The one-dimensional soft-Coulomb model of [H–He–H]⁺

Three electrons on a continuous line repel by w(r) = 1/√(r² + 1), in atomic units. Fixed nuclei of charges 1, 2 and 1 at x = −2, 0.5 and 2 attract each with v(x) = −1/√((x + 2)² + 1) − 2/√((x − 0.5)² + 1) − 1/√((x − 2)² + 1). E is the lowest doublet, and E′ the lowest quartet. Nuclear repulsion is not included.

Bounds, including those on v, orbital energies and Onsager's cost, are rounded outwards (lower ones down, upper ones up). Gaps and the percentage recovered come from the printed numbers.

Cutting the line at ±11 with Neumann conditions can only lower E, and v ≥ −0.377 outside. With one, two or three electrons out there, their repulsion dropped and the rest bounded as below, the energy is at least −4.253 − 0.377 = −4.630, −2.481 − 2 × 0.377 = −3.235 or −3 × 0.377 = −1.131. So a lower bound for |x| < 11 holds on the whole line, up to −4.630.

At the nuclei, v(−2) = −1 − 2/√7.25 − 1/√17 = −1.985, v(0.5) = −1/√7.25 − 2 − 1/√3.25 = −2.926 and v(2) = −1/√17 − 2/√3.25 − 1 = −2.352. Inside the cuts, orbitals 1 to 4 have energies of at least −2.481, −1.842, −1.438, −1.018. Dropping w gives E ≥ −2 × 2.481 − 1.842 = −6.804.

Onsager: w is positive definite, so the three electrons with countercharges 0.7, 1.2 and 0.8 at −2, 0.5 and 2 have energy ≥ 0, self-terms included. In place of their repulsion, v becomes −0.3/√((x + 2)² + 1) − 0.8/√((x − 0.5)² + 1) − 0.2/√((x − 2)² + 1), at a cost of ½(3 + 0.7² + 1.2² + 0.8²)w(0) + 0.96w(1.5) + 0.84w(2.5) + 0.56w(4) ≤ 3.766. The new levels inside the cuts give E ≥ −2 × 0.761 − 0.438 − 3.766 = −5.726, recovering 66% of w's effect (about 1.63).

A preliminary trial state gives E ≤ −5.17. Bazley's inequality w ≥ P[P(w + c)⁻¹P]⁻¹P − c holds for any projection P and shift c > 0. If P keeps the orbital products with energy under the cutoff −5.17 + 3c, all others stay at or above −5.17, and a finite matrix gives the bound. Projected singly, the pairs in the orbitals (1,1,2), even or odd under exchange, would trade means for harmonic means:
pair | number | ⟨w⟩ | 1/⟨1/(w + 0.2)⟩ − 0.2
(1,1) even | 1 | 0.744 | 0.692
(1,2) odd | 1.5 | 0.564 − 0.100 ≈ 0.464 | 0.427
(1,2) even | 0.5 | 0.564 + 0.100 ≈ 0.664 | 0.596
First order is about −6.804 + 0.744 + 1.5 × 0.464 + 0.5 × 0.664 ≈ −5.032. The cutoff −4.57 keeps 34 doublets and gives −5.186. The best trial state's main configurations in the first eight orbitals have these uncertified weights.
orbitals | energy | in that matrix's lowest state | in the best trial state
(1,1,2) | −2 × 2.481 − 1.842 = −6.804 | 0.8041 | 0.7972
(1,1,3) | −2 × 2.481 − 1.438 = −6.400 | 0.0828 | 0.0820
(1,1,4) | −2 × 2.481 − 1.018 = −5.980 | 0.0575 | 0.0597
(1,2,3) | −2.481 − 1.842 − 1.438 = −5.761 | 0.0489 | 0.0526
(1,2,2) | −2.481 − 2 × 1.842 = −6.165 | 0.0017 | 0.0013
(1,2,4) | −2.481 − 1.842 − 1.018 = −5.341 | 0.0009 | 0.0012
(2,2,3) | −2 × 1.842 − 1.438 = −5.122 | 0.0007 | 0.0009
all others | – | 0.0034 | 0.0051

Rayleigh–Ritz with walls at ±11 gives upper bounds, and gaps are relative to w's effect, 1.63.
c | cutoff | Neumann states | lower | upper | gap | time
0.2 | −4.57 | 34 | −5.186 | −5.172 | 0.86% | 50 ms
0.5 | −3.67 | 92 | −5.1785 | −5.1739 | 0.28% | 70 ms
1 | −2.17 | 361 | −5.1761 | −5.1748 | 0.080% | 0.15 s
1.5 | −0.67 | 894 | −5.17547 | −5.17509 | 0.023% | 0.55 s
With fewer states, Neumann cuts at ±4 give −5.223 inside but only −5.420 outside, and walls there give −5.126. Neumann cuts at ±6 give −5.177 inside and −4.978 outside, and walls there give −5.174. Altogether −5.17547 ≤ E ≤ −5.17509.

The same method encloses the other state.
state | bound without w (inside the cuts) | main orbitals and weight | lower | upper | minus E
lowest quartet | −5.761 | (1,2,3), 90% | −4.58986 | −4.58971 | [0.58523, 0.58576]

Moving the three nuclei gives:
spacings | nuclear repulsion | that plus E | E′ − E
1.5, 0.5 | 2w(0.5) + 2w(1.5) + w(2) = 3.3455 | [−2.57508, −2.57442] | [0.97040, 0.97167]
2, 1 | 2w(1) + 2w(2) + w(3) = 2.6249 | [−2.9235, −2.9220] | [0.77389, 0.77598]
2.5, 1.5 | 2w(1.5) + 2w(2.5) + w(4) = 2.094717 | [−3.08076, −3.08037] | [0.58523, 0.58576]
3, 2 | 2w(2) + 2w(3) + w(5) = 1.7230 | [−3.11372, −3.11287] | [0.42424, 0.42535]
4, 3 | 2w(3) + 2w(4) + w(7) = 1.2589 | [−3.0524, −3.0509] | [0.21909, 0.22079]
So along this path the total has a local minimum between (2.5, 1.5) and (4, 3).